A sum of squares for the Hubbard model on a star with three arms

The operator cᵢσ removes an electron of spin σ, with nᵢσ = c†ᵢσcᵢσ and nᵢ = nᵢ↑ + nᵢ↓. Summing over both spins, over all sites and over the bonds 1–2, 1–3, 1–4, H = −Σ t(c†ᵢσcⱼσ + h.c.) + Σ U nᵢ↑nᵢ↓. There are N particles. Enclose the lowest eigenvalue E₀ for
  t = 3; U = 4; N = 3

Bounds are rounded outwards (lower ones down, upper ones up). Unless stated otherwise, percentages come from the rounded numbers as printed.

The aim is to write the energy as a constant plus squares A†A, whose means cannot be negative. H is unchanged by complex conjugation, ↑ ↔ ↓ and the site permutations (2 3 4) and (2 3). Average the ground state over the group that these generate, and write ≃ between operators that then have equal means. Then H ≃ −36c†₁↑c₂↑ + 4n₁↑n₁↓ + 12n₂↑n₂↓. Take
  A₁ = 10c₁↑ − 6c₂↑ − 6c₃↑ − 6c₄↑ + 2n₁↓c₁↑ + n₂↓c₂↑ + n₃↓c₃↑ + n₄↓c₄↑
    A₁†A₁ = 100n₁↑ + 36n₂↑ + 36n₃↑ + 36n₄↑ + 44n₁↑n₁↓ − 11n₂↑n₂↓ − 11n₃↑n₃↓ − 11n₄↑n₄↓ − (60c†₁↑c₂↑ + 60c†₁↑c₃↑ + 60c†₁↑c₄↑ − 36c†₂↑c₃↑ − 36c†₂↑c₄↑ − 36c†₃↑c₄↑ + 12n₁↓c†₁↑c₂↑ + 12n₁↓c†₁↑c₃↑ + 12n₁↓c†₁↑c₄↑ − 10n₂↓c†₁↑c₂↑ + 6n₂↓c†₂↑c₃↑ + 6n₂↓c†₂↑c₄↑ − 10n₃↓c†₁↑c₃↑ + 6n₃↓c†₂↑c₃↑ + 6n₃↓c†₃↑c₄↑ − 10n₄↓c†₁↑c₄↑ + 6n₄↓c†₂↑c₄↑ + 6n₄↓c†₃↑c₄↑ − 2n₁↓n₂↓c†₁↑c₂↑ − 2n₁↓n₃↓c†₁↑c₃↑ − 2n₁↓n₄↓c†₁↑c₄↑ − n₂↓n₃↓c†₂↑c₃↑ − n₂↓n₄↓c†₂↑c₄↑ − n₃↓n₄↓c†₃↑c₄↑ + h.c.) ≃ 100n₁↑ + 108n₂↑ − 360c†₁↑c₂↑ + 216c†₂↑c₃↑ + 44n₁↑n₁↓ − 33n₂↑n₂↓ − 72n₁↑c†₁↓c₂↓ + 60n₂↑c†₁↓c₂↓ − 72n₂↑c†₂↓c₃↓ + 12n₁↑n₂↑c†₁↓c₂↓ + 6n₂↑n₃↑c†₂↓c₃↓
  A₂ = 10c†₁↑ + 6c†₂↑ + 6c†₃↑ + 6c†₄↑ − 2n₁↓c†₁↑ − n₂↓c†₂↑ − n₃↓c†₃↑ − n₄↓c†₄↑
    A₂†A₂ = 208 − 100n₁↑ − 36n₁↓ − 36n₂↑ − 11n₂↓ − 36n₃↑ − 11n₃↓ − 36n₄↑ − 11n₄↓ + 36n₁↑n₁↓ + 11n₂↑n₂↓ + 11n₃↑n₃↓ + 11n₄↑n₄↓ − (60c†₁↑c₂↑ + 60c†₁↑c₃↑ + 60c†₁↑c₄↑ + 36c†₂↑c₃↑ + 36c†₂↑c₄↑ + 36c†₃↑c₄↑ − 12n₁↓c†₁↑c₂↑ − 12n₁↓c†₁↑c₃↑ − 12n₁↓c†₁↑c₄↑ − 10n₂↓c†₁↑c₂↑ − 6n₂↓c†₂↑c₃↑ − 6n₂↓c†₂↑c₄↑ − 10n₃↓c†₁↑c₃↑ − 6n₃↓c†₂↑c₃↑ − 6n₃↓c†₃↑c₄↑ − 10n₄↓c†₁↑c₄↑ − 6n₄↓c†₂↑c₄↑ − 6n₄↓c†₃↑c₄↑ + 2n₁↓n₂↓c†₁↑c₂↑ + 2n₁↓n₃↓c†₁↑c₃↑ + 2n₁↓n₄↓c†₁↑c₄↑ + n₂↓n₃↓c†₂↑c₃↑ + n₂↓n₄↓c†₂↑c₄↑ + n₃↓n₄↓c†₃↑c₄↑ + h.c.) ≃ 208 − 136n₁↑ − 141n₂↑ − 360c†₁↑c₂↑ − 216c†₂↑c₃↑ + 36n₁↑n₁↓ + 33n₂↑n₂↓ + 72n₁↑c†₁↓c₂↓ + 60n₂↑c†₁↓c₂↓ + 72n₂↑c†₂↓c₃↓ − 12n₁↑n₂↑c†₁↓c₂↓ − 6n₂↑n₃↑c†₂↓c₃↓
  A₃ = 2c†₂↓c₁↓ − 5n₂↑n₂↓
    A₃†A₃ = 4n₁↓ − 4n₁↓n₂↓ + 25n₂↑n₂↓ − (10n₂↑c†₁↓c₂↓ + h.c.) ≃ 4n₁↑ − 4n₁↑n₂↑ + 25n₂↑n₂↓ − 20n₂↑c†₁↓c₂↓
  (Σn − 3) ≃ −3 + 2n₁↑ + 6n₂↑, whose mean is 0
Let W = A₁†A₁ + A₂†A₂ + 6A₃†A₃ + 6(Σn − 3), and compare it with the energy term by term:
operator | coefficient in W | in 20H
c†₁↑c₂↑ | −360 − 360 = −720 | −720
n₁↑n₁↓ | 44 + 36 = 80 | 80
n₂↑n₂↓ | −33 + 33 + 6·25 = 150 | 240
n₁↑ | 100 − 136 + 6·4 + 6·2 = 0 | 0
n₂↑c†₁↓c₂↓ | 60 + 60 + 6·(−20) = 0 | 0
n₂↑ | 108 − 141 + 6·6 = 3 | 0
c†₂↑c₃↑ | 216 − 216 = 0 | 0
n₁↑c†₁↓c₂↓ | −72 + 72 = 0 | 0
n₂↑c†₂↓c₃↓ | −72 + 72 = 0 | 0
n₁↑n₂↑c†₁↓c₂↓ | 12 − 12 = 0 | 0
n₂↑n₃↑c†₂↓c₃↓ | 6 − 6 = 0 | 0
n₁↑n₂↑ | 6·(−4) = −24 | 0
1 | 208 + 6·(−3) = 190 | 0
So 20H ≃ W − 190 − 3n₂↑ + 24n₁↑n₂↑ + 90n₂↑n₂↓. As ⟨W⟩ ≥ 0 and products of n's have means in [0, 1] and the other terms in [−½, ½], E₀ ≥ (−190 − 3)/20 = −9.65.

For an upper bound, take the state (unnormalized; a ket lists its sites' occupations 0, ↑, ↓ or 2, and its own creation operators stand in the order of those sites, ↑ before ↓):
  4|2↑00⟩ − 3|20↑0⟩ − 3|↑↑↓0⟩ − 4|↑↑0↓⟩ + 3|↑0↑↓⟩ + 6|↓↑↑0⟩ + 4|↓↑0↑⟩ − 2|02↑0⟩ + 2|0↑20⟩ + 4|0↑↑↓⟩ − 3|0↑↓↑⟩ on sites 1, 2, 3 and 4, with ⟨c†₁↑c₂↑⟩ = 5/24, ⟨c†₁↓c₂↓⟩ = 1/12, ⟨c†₁↑c₃↑⟩ = 23/72, ⟨c†₁↓c₃↓⟩ = 1/4, ⟨c†₁↑c₄↑⟩ = ⟨n₁↑n₁↓⟩ = 25/144, ⟨c†₁↓c₄↓⟩ = 49/144, ⟨n₂↑n₂↓⟩ = ⟨n₃↑n₃↓⟩ = 1/36, ⟨n₄↑n₄↓⟩ = 0
This gives −6·(5/24) − 6·(1/12) − 6·(23/72) − 6·(1/4) − 6·(25/144) − 6·(49/144) = −33/4 from the hopping and 4·(25/144) + 8·(1/36) = 11/12 from the interaction. So ⟨H⟩ = −22/3 ≤ −7.3333.

Hence −9.65 ≤ E₀ ≤ −7.3333, a gap of 28% of the energy that the trial state gains by hopping (8.25). Numerically (uncertified) E₀ ≈ −8.7639, so the upper bound has 62% of the slack. Of the unrounded lower bound's slack in the ground state, in shares rounded to add up, the squares in turn hold 5%, 10%, 40%, and the leftover terms 45%.